Boundary terms in a cluster bound for the extended Hubbard model on a chain with triangles, four-rings and four sites per cell at n = 1

Spin-½ electrons move on an infinite one-dimensional lattice with sites A, B, C and D in each cell. Each cell's bonds, with the far end's cell offset in brackets, are of five types:
  α: A–B, A–D
  β: A–C
  γ: B–D
  δ: A–A(1)
  ζ: C–C(1)
Coordination numbers are 5 for A, 2 for B and D, and 3 for C.

  H = Σ_bonds [−t T_ij + V q_i q_j] + Σ_sites (U/2) q_i²,

with T_ij = Σ_σ (c†_iσ c_jσ + h.c.) and q_i = n_i − 1. Here t = 1, V = 1.5 and U = 4. There is n = 1 electron per site, and e is the ground-state energy per site.

Take the cluster A0 B0 C0 D0 A1 C1, with sites numbered 1 to 6 in that order. Sites are named by position, so B1 is site B of cell 1. Which equalities between the means of equivalent operators raise its lower bound on e most, starting from equal weights?

Bounds are rounded outwards (lower ones down, upper ones up). Gaps and percentages come from the printed numbers.

Averaging a ground state over the lattice's symmetries keeps its energy and gives equivalent terms equal means. The equivalent sites are B ~ D. So if a cluster operator h has the same total coefficient, for each type of term, as one cell of H − μ Σ q_i, then 4e = ⟨h⟩, which is at least the lowest level λ of h over all sectors of particle number and Sᶻ. Each bound has its own best μ, and a cluster's means refer to a mixture of the lowest states of h with the right density. The cluster has the bonds α 12 14, β 13 56, γ 24, δ 15, ζ 36. Equal weights give
  h = −(T_12 + T_14 + T_15 + T_24 + T_36) − 0.5(T_13 + T_56) + (q_1² + q_3² + q_5² + q_6²) + 2(q_2² + q_4²) + 1.5(q_1 q_2 + q_1 q_4 + q_1 q_5 + q_2 q_4 + q_3 q_6) + 0.75(q_1 q_3 + q_5 q_6) − μ[0.5(q_1 + q_3 + q_5 + q_6) + (q_2 + q_4)],
and e ≥ −1.3238 at μ ≈ 0.95. The largest sector has 400 states. Some of the means that should agree are (uncertified)
  T_13 0.010, T_56 0.092;
  q_1 q_3 −0.142, q_5 q_6 −0.163;
  q_1 −0.147, q_5 0.282;
  q_3 0.141, q_6 −0.134.

Upper bounds come from trial states. Uncorrelated sites, filled at random so as to minimize just the on-site terms, have energy 0. A Hartree–Fock state in a doubled cell (local spins up to 0.35, hardly any net spin, densities that differ by up to 1.36 on equivalent sites) gives e ≤ −0.7763. Matrix-product states of bond dimension 16, 40 and 100 give e ≤ −0.7611, −0.8245 and −0.8487. A gap is the distance from a lower bound to −0.8487, relative to the energy 0.8487 gained over the uncorrelated sites.

If operators F and G are equivalent in the lattice, a multiple of F − G may be added to h, and the best one forces ⟨F⟩ = ⟨G⟩. Below, operators are averaged over the permutations generated by (2 4). We write X_ij = Σ_σ (c†_iσ c_jσ + h.c.)(n_i,−σ − ½). For the five types of operator whose means disagree most, among simple ones on up to three orbitals, imposing just the most violated relation gives
  q_5 T_36 − q_1 T_36, with mean 0.773: e ≥ −1.3127;
  q_5 − q_1, with mean 0.429: e ≥ −1.3123;
  q_5 q_1² − q_1 q_5², with mean 0.419: e ≥ −1.3114;
  X_51 − X_15, with mean 0.400: e ≥ −1.3128;
  q_3 T_15 − q_6 T_15, with mean 0.363: e ≥ −1.3212.
Each step below makes such trials and keeps the best, reoptimizing all coefficients. An arrow is a translation, and ~ another symmetry.
step | F | G | their sites | ⟨F⟩, ⟨G⟩ before | both after | lower bound | its rise as a share of the starting gap
1 | q_5 q_1² | q_1 q_5² | A1 A0 ~ A0 A1 | 0.212, −0.207 | 0.002 | −1.3114 | 2.6%
2 | q_1² T_36 | q_5² T_36 | A0 C0 C1 ~ A1 C0 C1 | 0.939, 0.907 | 0.936 | −1.3106 | 0.2%
3 | q_3² T_56 | q_6² T_13 | C0 A1 C1 ~ C1 A0 C0 | 0.043, 0.009 | 0.025 | −1.3105 | 0.02%
4 | q_3 T_56 | q_6 T_13 | C0 A1 C1 ~ C1 A0 C0 | 0.022, −0.003 | 0.009 | −1.3104 | 0.02%

At step 2 the largest mismatch, 0.061 between T_56 and T_13, would have gained 0.0002, against 0.0008 for the one kept. Steps 1, 2, 3 and 4 bring in operators that h did not contain. Rounded to three decimals, the final certificate, at μ = 1.1, adds to h
  0.23(q_5 q_1² − q_1 q_5²) + 0.183(q_1² T_36 − q_5² T_36) + 0.038(q_3² T_56 − q_6² T_13) + 0.03(q_3 T_56 − q_6 T_13).
With 0, 1, 2, … electrons the lowest levels are about 21.40, 12.90, 6.01, 1.43, −1.90, −4.00, −5.241, −5.241, −3.93, −1.75, 1.30, 6.00, 12.60. The proved minimum gives e ≥ −5.2413/4 ≥ −1.3104.

Optimizing the weights of H's terms imposes 6 relations and gives −1.3095. Whole families, with S_i the spin at i, P_ij = c†_i↑ c†_i↓ c_j↓ c_j↑ + h.c., Y_ij = Σ_σ (c†_iσ c_jσ + h.c.)(n_i,−σ − n_j,−σ)², S_ij = ½ c†_i σ c_j + h.c. (σ being the Pauli matrices) and R_kij = c†_k↑ c†_k↓ (c_i↓ c_j↑ + c_j↓ c_i↑) + h.c., add to that:
family | more relations | lower bound | share of that gap closed
+ X_ij | 6 | −1.3091 | 0.1%
+ q_i q_j² | 6 | −1.3092 | 0.1%
+ q_k S_i·S_j | 6 | −1.3092 | 0.1%
+ the families on up to two orbitals together | 22 | −1.3084 | 0.2%
+ the families on up to three orbitals together | 60 | −1.3082 | 0.3%
The single families' largest mismatches at the optimized weights are X_15 0.056 against X_51 0.043; q_3 q_1² −0.006 against q_6 q_5² −0.009; q_3 S_1·S_5 0.0005 against q_6 S_1·S_5 −0.001.
The families S_k·S_ij, q_k² S_i·S_j, S_i·S_j, q_k T_ij, R_kij, q_k² T_ij, T_ij, Y_ij, P_ij, q_i q_j, q_k q_i q_j and q_i² q_j², with 42 relations in all, gain next to nothing alone and have no row. The last row took 0.8 s from a warm start, and the four chosen relations reach 86% of its gain over their starting point.

The gap 0.4595 of the best bound splits among the terms of H by the difference of their uncertified means:
term | coefficient per site | mean in the bound | in the best trial state | part of the gap
q_i² on A | 0.5 | 0.4918 | 0.3750 | −0.0584
q_i² on C | 0.5 | 0.4782 | 0.3463 | −0.0660
T_ij on β bonds | −0.25 | 0.0201 | 0.6155 | −0.1489
q_i q_j on β bonds | 0.375 | −0.1347 | −0.1044 | 0.0114
T_ij on γ bonds | −0.25 | 1.5507 | 1.6024 | −0.0129
T_ij on δ bonds | −0.25 | 1.8126 | 0.8400 | 0.2432
q_i q_j on δ bonds | 0.375 | −0.4278 | −0.1156 | 0.1171
T_ij on ζ bonds | −0.25 | 1.9488 | 0.9527 | 0.2490
q_i q_j on ζ bonds | 0.375 | −0.4770 | −0.1364 | 0.1277
Four smaller terms, not listed, make up −0.0029. These approximate parts add up to 0.4593.

Result: −1.3082 ≤ e ≤ −0.8487, a gap of 54%. The lower bound comes from adding the families on up to three orbitals together, by a separate certificate that is not shown. The best mean-field energy found, −0.7763, is too high by 0.0724 to 0.5319.